The dipole moment μ_y of HNF⁺ from density matrices under an energy cap

HNF⁺ lies in the yz plane, with z pointing from N to F and H on the +y side. It has N–H = 1.07 Å, N–F = 1.23 Å and ∠HNF = 106°. Ĥ is the Coulomb Hamiltonian of 10 electrons (6 more are frozen) in 8 orbitals: 4a′² 5a′² 6a′² 1a″² 7a′² of Hartree–Fock (RHF) in cc-pVDZ, and the 3 virtual combinations closest to the STO-3G space. Its rounded integrals define a finite-basis problem, not the continuum one. Energies are in mEh, with totals counted from E(RHF) = −153.940 Eh. The Fock levels are 4a′ −1497 (51% on N), 5a′ −1222 (59% on F), 6a′ −1142 (59% on F), 1a″ −1117 (84% on F), 7a′ −915 (63% on N), 2a″ −314 (84% on N), 8a′ 104 (65% on H) and 9a′ 139 (59% on N). Percentages are uncertified weights of orbitals on atoms and, below, of vectors in excitations i → a of the RHF determinant (only the largest are listed).

ψ is the lowest of 616 ¹A′ states (in Cs), and A is the dipole moment μ_y, Σqy over all charges q, about the centre of nuclear charge (in D). Operators are projected on these states. Enclose ⟨A⟩ in ψ by semidefinite programs over the 616 elements of the one- and two-electron density matrices, given the electron number N, the spin S and an upper bound U on the energy. Bounds are rounded outwards. Widths are taken from the printed bounds; other table entries, intermediate steps and diagnostics use unrounded values.

The one-electron matrix of A has the rounded eigenvalues −5.2, −1.3, −0.08, 0.27, 0.28, 0.3, 0.72, 2.12, and the frozen electrons add 1.60. Filling the unrounded ones from either end with 5 pairs gives A₋ = −10.5 ≤ A ≤ A₊ = 9. Shell by shell, RHF gives 1.5964 (frozen electrons) − 2×0.5007 (4a′) − 2×0.4191 (5a′) + 2×0.4200 (6a′) + 2×0.2761 (1a″) + 2×0.4597 (7a′) ≈ 2.068. Every state has ⟨O†O⟩ ≥ 0 for O ~ aa (D), a†a† (Q) and a†a (G), and ⟨O†O + OO†⟩ ≥ 0 for aaa (T1). For O ~ a†a that keep its spin and spatial symmetry, the eigenstate ψ also obeys 16 Brillouin equations ⟨[Ĥ, O]⟩ = 0 (B) and, being the lowest, stability, ⟨[O†, [Ĥ, O]]⟩ ≥ 0 (St). So ⟨A⟩ lies between the extremes of A over all density matrices that pass these tests and have ⟨Ĥ⟩ ≤ U; no gap is needed. With U = −97.21, from full CI, verified dual solutions give these intervals, whose widths are in units of 0.248, the distance from RHF's 2.068 to the uncertified true 1.820:
conditions | largest block | seconds | energy ≥ | ⟨A⟩ | width
D and occupations ≤ 2 | 24 | 0.28 | −7820 | [−10.5, 9.0] | 79
DQ | 24 | 0.38 | −552 | [−5.3, 4.6] | 40
DQG | 40 | 0.77 | −112 | [0.9, 2.6] | 6.9
DQG + B | 40 | 0.70 | −112 | [1.46, 2.00] | 2.2
DQG + T1 | 94 | 2.8 | −104.6 | [1.1, 2.4] | 5.2
DQG + T1 + B | 94 | 2.3 | −104.6 | [1.57, 1.96] | 1.6

B removes 68% of the DQG width. It cannot raise the energy bound, since the relaxed set is closed under orbital rotations. T1 takes the distance from that bound to U from 14.79 to 7.39, for which a square-root law predicts a width of 1.7×√(7.39/14.79) ≈ 1.2; it is 1.3. Keeping occupations between 0 and 2, DQG + B gives [1.41, 2.05] without D, [0.8, 2.3] without Q and [−4.2, 3.4] without G.

On states of this N and S, with the squares O†O sorted by O's spin, the DQG certificates read, with rounded multipliers, A − 0.9 ⪰ 0.0296(U − Ĥ) + squares, whose mean in ψ includes 57% from singlet G, 17% from triplet G and 16% from singlet Q; and 2.6 − A ⪰ 0.0254(U − Ĥ) + squares, whose mean in ψ includes 57% from singlet G, 14% from triplet G and 11% from singlet D. DQG's extreme one-electron density matrices (uncertified) differ most in:
element | of A | at the minimum | in ψ | at the maximum
7a′–8a′ | 1.6 | −0.182 | −0.039 | 0.101
5a′–8a′ | 1.36 | −0.095 | −0.016 | 0.065
7a′ | 0.46 | 1.893 | 1.963 | 1.953
2a″ | 0.29 | 0.154 | 0.091 | 0.100
The minimum has |⟨[Ĥ, O]⟩| = 240 for the rotation of 7a′ into 8a′, and a violated doublet T1 condition, led by a(5a′) a(6a′) a(8a′). The maximum has |⟨[Ĥ, O]⟩| = 220 for the rotation of 7a′ into 8a′, and a violated doublet T1 condition, led by a(4a′) a(9a′) a(2a″).

Looser caps give these intervals, beside the extremes over genuine states under the same cap:
cap U | all ¹A′ states (uncertified) | DQG | DQG + B | DQG + B + St
none | – | [−10.5, 9.0] | [−8.8, 6.0] | [−5.7, 4.4]
0 (RHF) | [−0.5, 3.7] | [−0.7, 3.8] | [0.6, 2.5] | [0.6, 2.5]
−89.3 (CISD) | [1.2, 2.4] | [0.7, 2.8] | [1.37, 2.05] | [1.37, 2.05]
−97.21 (full CI) | [1.805, 1.835] | [0.9, 2.6] | [1.46, 2.00] | [1.46, 2.00]

Under the RHF and CISD caps, DQG + B gives a narrower interval than perfect knowledge of which density matrices belong to states would. With no cap, B and St leave 52% of DQG's interval, and B alone 76%. The RHF value, 2.068, is first excluded by DQG + B, and DQG + T1 + B proves that correlation in this space lowers ⟨A⟩ by 0.10 to 0.50 D. ⟨A⟩ is positive, as DQG is the first to prove.